XY complete graph of seven spins with a staggered mode

With Pauli matrices X, Y, Z, and no cut-off on the quanta, whose energy is the unit,
H = h + a†a + gV(a + a†), g = 0.3,
h = Z₁ + Z₂ + Z₃ + Z₄ + Z₅ + Z₆ + Z₇ + 0.25(X₁X₂ + Y₁Y₂ + X₁X₃ + Y₁Y₃ + X₁X₄ + Y₁Y₄ + X₁X₅ + Y₁Y₅ + X₁X₆ + Y₁Y₆ + X₁X₇ + Y₁Y₇ + X₂X₃ + Y₂Y₃ + X₂X₄ + Y₂Y₄ + X₂X₅ + Y₂Y₅ + X₂X₆ + Y₂Y₆ + X₂X₇ + Y₂Y₇ + X₃X₄ + Y₃Y₄ + X₃X₅ + Y₃Y₅ + X₃X₆ + Y₃Y₆ + X₃X₇ + Y₃Y₇ + X₄X₅ + Y₄Y₅ + X₄X₆ + Y₄Y₆ + X₄X₇ + Y₄Y₇ + X₅X₆ + Y₅Y₆ + X₅X₇ + Y₅Y₇ + X₆X₇ + Y₆Y₇),
V = Z₁ − Z₂ − Z₃ − Z₄ − Z₅ − Z₆ − Z₇.
Enclose the lowest energy E.

Bounds, which may include a small safety margin, are rounded outwards (lower ones down, upper ones up). Gaps come from the printed numbers.

h has the lowest level −7.000. With |A|² = A†A, dropping |a + gV|² leaves h − 0.09V² ≥ −9.647, where
V² = 7 − 2(Z₁Z₂ + Z₁Z₃ + Z₁Z₄ + Z₁Z₅ + Z₁Z₆ + Z₁Z₇ − Z₂Z₃ − Z₂Z₄ − Z₂Z₅ − Z₂Z₆ − Z₂Z₇ − Z₃Z₄ − Z₃Z₅ − Z₃Z₆ − Z₃Z₇ − Z₄Z₅ − Z₄Z₆ − Z₄Z₇ − Z₅Z₆ − Z₅Z₇ − Z₆Z₇).
The bound ignores the commutators
C = [h, V] = i(X₁Y₂ − Y₁X₂ + X₁Y₃ − Y₁X₃ + X₁Y₄ − Y₁X₄ + X₁Y₅ − Y₁X₅ + X₁Y₆ − Y₁X₆ + X₁Y₇ − Y₁X₇),
D = [V, C] = −4(X₁X₂ + Y₁Y₂ + X₁X₃ + Y₁Y₃ + X₁X₄ + Y₁Y₄ + X₁X₅ + Y₁Y₅ + X₁X₆ + Y₁Y₆ + X₁X₇ + Y₁Y₇),
C†C = 12 − 2(Z₁Z₂ + Z₁Z₃ + Z₁Z₄ + Z₁Z₅ + Z₁Z₆ + Z₁Z₇ − X₂X₃ − Y₂Y₃ − X₂X₄ − Y₂Y₄ − X₂X₅ − Y₂Y₅ − X₂X₆ − Y₂Y₆ − X₂X₇ − Y₂Y₇ − X₃X₄ − Y₃Y₄ − X₃X₅ − Y₃Y₅ − X₃X₆ − Y₃Y₆ − X₃X₇ − Y₃Y₇ − X₄X₅ − Y₄Y₅ − X₄X₆ − Y₄Y₆ − X₄X₇ − Y₄Y₇ − X₅X₆ − Y₅Y₆ − X₅X₇ − Y₅Y₇ − X₆X₇ − Y₆Y₇).

Eigenstates have ⟨[H, Va]⟩ = ⟨(C − V)a − gV²⟩ = 0. Adding cg times this and its adjoint turns the square into |a + g(1 − c)V − gcC|², and leaves h − g²[(1 + c²)V² − c(1 − c)D + c²C†C]. Its lowest level, a lower bound on E for any c, is at least −9.637 at c = 0.02, −9.634 at 0.03, −9.633 at 0.05, −9.656 at 0.1 and −9.716 at 0.15 (near the best of eleven values tried, 50 ms in all). For c = 0.05 the operator is
h − 0.090225V² + 0.004275D − 0.000225C†C.

The adiabatic bound works with the coordinate q = (a + a†)/2 instead. The zero-point energy of an oscillator of frequency κ gives a†a ≥ (1 − κ²)q² − (1 − κ)/2, and what is left can be minimized at each q. The lowest level of h + 0.6qV is concave in q, so it lies above its chords, and its slope is at most 4.2 in size. At q = −2.8, −2.4, …, 2.8 it is at least −16.92, −15.258, −13.601, −11.949, −10.601, −9.401, −8.201, −7.001, −5.801, −4.601, −3.401, −3.461, −3.701, −5.258, −6.92. With κ = 0.05 the worst piece is −5.316 + 4.1425q + 0.9975q² − 0.475, at q ≈ −2.076, so E ≥ −10.092. A finer and wider grid gives −10.091 at κ = 0.05, and a coherent state at q = −2.1 gives E ≤ −9.603.

Ritz gives −8.081 with 1 quantum, −8.625 with 2, −9.094 with 4, −9.524 with 8 and −9.608970 with 16. From below, E ≥ x if every 128×128 pivot Fₙ = h + n − x − (n + 1)g²VFₙ₊₁⁻¹V is positive, where a completed square shows Fₙ ≥ n/2 for large n. With that and Ritz at 34 quanta, E is in [−9.6089997, −9.6089996] (0.3 s). Relative to the shift from h's level (≈ 2.61) the gaps are 1.5% (square), 0.92% (commutator) and 18% (adiabatic).

uncertified means | h | V² | D | C†C
lowest level at c = 0 | −5.37 | 47.56 | 7.30 | 24.00
at c = 0.05 | −5.35 | 47.74 | 6.86 | 24.00
Ritz state, with ⟨a†a⟩ ≈ 4.3 | −5.32 | 47.94 | 6.22 | 24.00

As g varies, with the lower bounds on the left:
g | square | commutator (c) | adiabatic (κ) | E | coherent state
0.075 | −7.141 | −7.141 (0) | −7.419 (0.65) | [−7.141, −7.140] | −7.140
0.15 | −7.563 | −7.563 (0) | −7.967 (0.35) | [−7.563, −7.562] | −7.562
0.225 | −8.266 | −8.266 (0) | −8.719 (0.2) | [−8.266, −8.265] | −8.265
0.3 | −9.647 | −9.633 (0.05) | −10.091 (0.05) | [−9.609, −9.608] | −9.603
0.45 | −15.063 | −15.051 (0.03) | −15.530 (0.05) | [−15.032, −15.031] | −15.030
0.6 | −22.729 | −22.721 (0.02) | −23.207 (0) | [−22.707, −22.706] | −22.702